A ring of 22 squares around 2/5 of a flux quantum

· · · · · A ·
· B C D E F ·
· · G H I J ·
K L M ○ N O ·
P Q R S T U V

A flux f = 2/5 threads the hole ○, and the lettered unit squares are field-free, with Neumann walls. Bound the lowest eigenvalue λ₁ of the continuum magnetic Laplacian.

Bounds, including those on the difference between two levels, are rounded outwards (lower ones down, upper ones up). Gaps and that difference come from the printed bounds.

For an upper bound, let ψ have constant modulus, and let its phase change only across the strips from the hole to the outside: S of length 1; DH and NO of length 2; KLM of length 3. They add like resistors, to Σ1/length = 7/3, so λ₁ ≤ (4π/5)²/(22×7/3) ≤ 0.124.

From below, split ψ into its means on the squares and a remainder, which costs at least π². That gives 1/λ₁ ≤ 1/a + 1/π², where a is the lowest level of the squares' graph Laplacian, with the phase 4π/5 on RS. Less 0.041, that matrix has these Gaussian pivots:

square | neighbours | diagonal | pivot
A | F | 0.959 | 0.959
B | C | 0.959 | 0.959
C | B D G | 2.959 | 1.916
D | C E H | 2.959 | 2.437
E | D F I | 2.959 | 2.549
F | A E J | 2.959 | 1.524
G | C H M | 2.959 | 2.303
H | D G I | 2.959 | 1.779
I | E H J N | 3.959 | 2.568
J | F I O | 2.959 | 1.575
K | L P | 1.959 | 1.959
L | K M Q | 2.959 | 2.449
M | G L R | 2.959 | 1.821
N | I O T | 2.959 | 2.353
O | J N U | 2.959 | 1.516
P | K Q | 1.959 | 1.317
Q | L P R | 2.959 | 1.252
R | M Q S | 2.959 | 0.903
S | R T | 1.959 | 0.852
T | N S U | 2.959 | 1.477
U | O T V | 2.959 | 1.045
V | U | 0.959 | 0.0019

All 22 are positive, so a > 0.041 and λ₁ ≥ 0.0408. On Crouzeix–Raviart triangles of diameter h:

h | edges | Liu's bound | linear Ritz | gap/Ritz | time
1 | 147 | 0.0446 | 0.0566 | 21% | 20 ms
1/2 | 558 | 0.0477 | 0.0526 | 9.3% | 40 ms
1/4 | 2172 | 0.0491 | 0.0511 | 3.9% | 80 ms
1/8 | 8568 | 0.04968 | 0.05045 | 1.5% | 0.4 s

Given Liu's bound on a higher level, Lehmann–Goerisch with quartic elements encloses two.

f | graph bound | given | λ₁ | λ₂ | strips' bound
1/16 | 0.00110 | λ₃ ≥ 0.337 | 0.001379 to 0.001380 | 0.1966 to 0.1968 | 3π²/9856 ≤ 0.00301
1/8 | 0.00442 | λ₃ ≥ 0.341 | 0.005482 to 0.005483 | 0.1880 to 0.1881 | 3π²/2464 ≤ 0.0121
1/4 | 0.0172 | λ₃ ≥ 0.354 | 0.02129 to 0.02130 | 0.1597 to 0.1598 | 3π²/616 ≤ 0.0481
3/8 | 0.0366 | λ₃ ≥ 0.365 | 0.04497 to 0.04498 | 0.1256 to 0.1257 | 27π²/2464 ≤ 0.109
2/5 | 0.0408 | λ₃ ≥ 0.367 | 0.05006 to 0.05007 | 0.1192 to 0.1193 | 24π²/1925 ≤ 0.124
7/16 | 0.0468 | λ₃ ≥ 0.368 | 0.05717 to 0.05718 | 0.1105 to 0.1106 | 21π²/1408 ≤ 0.148
1/2 | 0.0523 | λ₃ ≥ 0.369 | 0.06345 to 0.06346 | 0.1033 to 0.1034 | 3π²/154 ≤ 0.193

At f = 1/2 they avoid crossing by 0.0398 to 0.0400, and the lower quartic state has these probabilities, in percent and uncertified:

  ·   ·   ·   ·   · 8.7   ·
  · 6.9 6.5 6.7 7.3 7.8   ·
  ·   · 4.8 5.8 6.2 6.6   ·
2.3 2.2 2.2   ○ 4.3 5.2   ·
2.1 1.7 0.7 0.3 2.4 4.3 5.0